Bazley's bounds for two particles on a 3-sphere, with Lorentzian repulsion

Two spin-½ fermions on the surface of a 3-sphere in ℝ⁴ have H = −½(∇₁² + ∇₂²) + V, with V = 10/(1 + r²) along the chord r, for unit radius. E is the lowest level of symmetry ³P°, whose states are functions of r times z₁ − z₂.

Bounds are rounded outwards (lower ones down, upper ones up). Gaps come from the printed numbers.

Write the state as f(r) times the free state with orbital momenta 0 and 1. On f, H = 3/2 + K + V, and means ⟨…⟩ have the weight r⁴(4 − r²)^(1/2) on [0, 2]. Here Krᵏ = ¼k(k + 6) rᵏ − k(k + 3) rᵏ⁻², so Kr² = −10 + 4r² and Kr⁴ = −28r² + 10r⁴. ⟨Krᵏ⟩ = 0 gives ⟨r²⟩ = 5/2, ⟨r⁴⟩ = 7, ⟨r⁶⟩ = 21, ⟨r⁸⟩ = 66 and ⟨r¹⁰⟩ = 429/2.

K has eigenfunctions f₀ = 1, f₁ = 1 − (2/5)r² and f₂ = 1 − r² + (3/14)r⁴, at 0, 4 and 10, and ⟨f₁²⟩ = ⟨1 − (4/5)r² + (4/25)r⁴⟩ = 1 − 2 + 28/25 = 3/25 and ⟨f₂²⟩ = ⟨1 − 2r² + (10/7)r⁴ − (3/7)r⁶ + (9/196)r⁸⟩ = 1 − 5 + 10 − 9 + 297/98 = 3/98. If P projects on the first n, Schwarz's inequality gives Bazley's V ≥ P(PV⁻¹P)⁻¹P. K plus this smaller operator is an n × n matrix with all other levels untouched, so its levels are lower bounds. V⁻¹ = (1 + r²)/10 needs
⟨f₀|1 + r²|f₀⟩ = ⟨1 + r²⟩ = 1 + 5/2 = 7/2
⟨f₀|1 + r²|f₁⟩ = ⟨1 + (3/5)r² − (2/5)r⁴⟩ = 1 + 3/2 − 14/5 = −3/10
⟨f₁|1 + r²|f₁⟩ = ⟨1 + (1/5)r² − (16/25)r⁴ + (4/25)r⁶⟩ = 1 + 1/2 − 112/25 + 84/25 = 19/50
⟨f₀|1 + r²|f₂⟩ = ⟨1 − (11/14)r⁴ + (3/14)r⁶⟩ = 1 − 11/2 + 9/2 = 0
⟨f₁|1 + r²|f₂⟩ = ⟨1 − (2/5)r² − (11/14)r⁴ + (37/70)r⁶ − (3/35)r⁸⟩ = 1 − 1 − 11/2 + 111/10 − 198/35 = −2/35
⟨f₂|1 + r²|f₂⟩ = ⟨1 − r² − (4/7)r⁴ + r⁶ − (75/196)r⁸ + (9/196)r¹⁰⟩ = 37/392.
Normalized, V⁻¹ ≈ [[0.3500, −0.08660, 0], [−0.08660, 0.3167, −0.09428], [0, −0.09428, 0.3083]], which is inverted before rounding.
n = 1 gives the level 10/(7/2) ≈ 2.857 < 4, so E − 3/2 ≥ 2.857.
For n = 2, inverting and adding K gives [[3.0645, 0.8381], [0.8381, 7.3871]], with lowest eigenvalue 5.2258 − √(2.1613² + 0.8381²) ≈ 2.908 < 10, so E − 3/2 ≥ 2.907.
For n = 3, inverting and adding K gives [[3.0870, 0.9288, 0.2840], [0.9288, 7.7536, 1.1478], [0.2840, 1.1478, 13.5942]], with lowest eigenvalue 2.909 < 18, so E − 3/2 ≥ 2.908.

Rayleigh–Ritz in the same functions gives upper bounds. Here are the bounds on E − 3/2, with gaps relative to V's shift of this level, about 2.91.
n | lower | upper | gap
1 | 2.857 | 3.091 | 8.0%
2 | 2.9077 | 2.9091 | 0.048%
4 | 2.9085700 | 2.9085757 | 0.00020%
8 | 2.90857482052 | 2.90857482146 | 3.2×10⁻⁸%
Altogether 4.40857482052 ≤ E ≤ 4.40857482146.